The hyperfine ground state of a copper complex with 25 nuclei

A spin 1/2, S₁, has H = Σ A S₁·I (model values, MHz) with 1 × ⁶³Cu (I = 3/2, A = 15), 8 × ³¹P (I = 1/2, A = 12), 4 × ¹⁴N (I = 1, A = 10), 8 × ³⁵Cl (I = 3/2, A = −2) and 4 × ¹H (I = 1/2, A = −6). Bound the lowest energy E₀.

Bounds are rounded outwards (lower ones down, upper ones up), term by term in the sums for δ. Errors come from the printed bounds.

E₀ is at least the sum of the minima of H's parts, and for spins a ≤ b a dot product lies between −a(b+1) and ab. Nucleus by nucleus, E₀ ≥ −15×(1/2)×(3/2 + 1) − 8×12×(1/2)×(1/2 + 1) − 4×10×(1/2)×(1 + 1) − 8×2×(1/2)×(3/2) − 4×6×(1/2)×(1/2) = −148.75.

Call the groups' total spins S₂ to S₆. A star of bonds has no sign problem, so by Perron–Frobenius the ground state has each at its largest size, K = 3/2 for S₂, 8×1/2 = 4 for S₃, 4×1 = 4 for S₄, 8×3/2 = 12 for S₅ and 4×1/2 = 2 for S₆. Lieb–Mattis gives its total spin, S = |3/2 + 4 + 4 − 12 − 2 − 1/2| = 5. The collinear state gives E₀ ≤ −(1/2)×(15×3/2 + 12×4 + 10×4 + 2×12 + 6×2) = −73.25, and group by group E₀ ≥ −15×(1/2)×(3/2 + 1) − 12×(1/2)×(4 + 1) − 10×(1/2)×(4 + 1) − 2×(1/2)×12 − 6×(1/2)×2 = −91.75.

Slice the couplings into nested layers, each with one coupling to a sum of spins S(…):
  3 S₁·S₂ ≥ −3×(1/2)×(3/2 + 1) = −3.75
  2 S₁·S(2,3) ≥ −2×(1/2)×(11/2 + 1) = −6.5
  10 S₁·S(2,3,4) ≥ −10×(1/2)×(19/2 + 1) = −52.5
  −2 S₁·S₅ ≥ −2×(1/2)×12 = −12
  −6 S₁·S₆ ≥ −6×(1/2)×2 = −6
So E₀ ≥ −80.75.

The negative couplings give at least −18, and the positive ones can be treated better. For spin 1/2 and A > 0 the ground state has every group up and the central spin down, mixed with single flip-flops. Its energy is −ΣAK/2 − δ, where the secular equation reads δ = Σ A²K/(2ΣAK + 2δ − A). Here 2ΣAK = 221 and A²K = 15²×3/2 = 337.5, 12²×4 = 576, 10²×4 = 400. The right side falls with δ, so upper and lower bounds alternate, starting from half the largest A:
  δ ≤ 7.5 gives δ ≥ 337.5/221 + 576/224 + 400/226 ≥ 1.527 + 2.571 + 1.769 = 5.867
  δ ≥ 5.867 gives δ ≤ 337.5/217.734 + 576/220.734 + 400/222.734 ≤ 1.551 + 2.61 + 1.796 = 5.957
  δ ≤ 5.957 gives δ ≥ 337.5/217.914 + 576/220.914 + 400/222.914 ≥ 1.5487 + 2.6073 + 1.7944 = 5.9504
  δ ≥ 5.9504 gives δ ≤ 337.5/217.9008 + 576/220.9008 + 400/222.9008 ≤ 1.5489 + 2.6076 + 1.7946 = 5.9511
So E₀ ≥ −18 − (221/4 + 5.9511) = −79.2011.

From above, couple spins of sizes a and b to c (a ⊗ b → c), step by step. In a coupled state Sᵢ acts as gᵢS(X) (projection theorem), with g = 1 at first. Joining X to Y adds the energy G times the product S(X)·S(Y), where G = Σ A gᵢgⱼ over the bonds between them:
  Align S(1,6) to 5/2: g = 1/5 for spin 1/2 and 4/5 for spin 2, inner bonds −6×1 = −6.
  Align S(2,3,4) to 19/2: g = 3/19 for spin 3/2 and 8/19 for spin 4.
  S(1,6) with S(2,3,4), 5/2 ⊗ 19/2 → 7: product (56 − 8.75 − 99.75)/2 = −26.25, G = 15×(3/19)×(1/5) + 12×(1/5)×(8/19) + 10×(1/5)×(8/19) = 221/95, energy −4641/76; g scales by (8.75 − 26.25)/56 = −5/16 and 21/16.
  S(1,2,3,4,6) with S₅, 7 ⊗ 12 → 5: product (30 − 56 − 156)/2 = −91, G = −2×(−1/16) = 0.125, energy −11.375.
So E₀ ≤ −6 − 4641/76 − 11.375 < −78.440, with S = 5.

Diagonalizing 3136 states certifies −78.727 ≤ E₀ ≤ −78.726 MHz. Measured from the upper end, and relative to the 5.476 that it gains below the collinear state, the errors are 1279% for nuclei, 238% for groups, 37% for layers, 8.7% for δ and 5.2% for the coupled state. At total Sᶻ = 5, ⟨Sᶻ⟩ ≈ 0.390 for S₁, −1.236 for S₂, −3.305 for S₃, −3.310 for S₄, 10.793 for S₅ and 1.668 for S₆.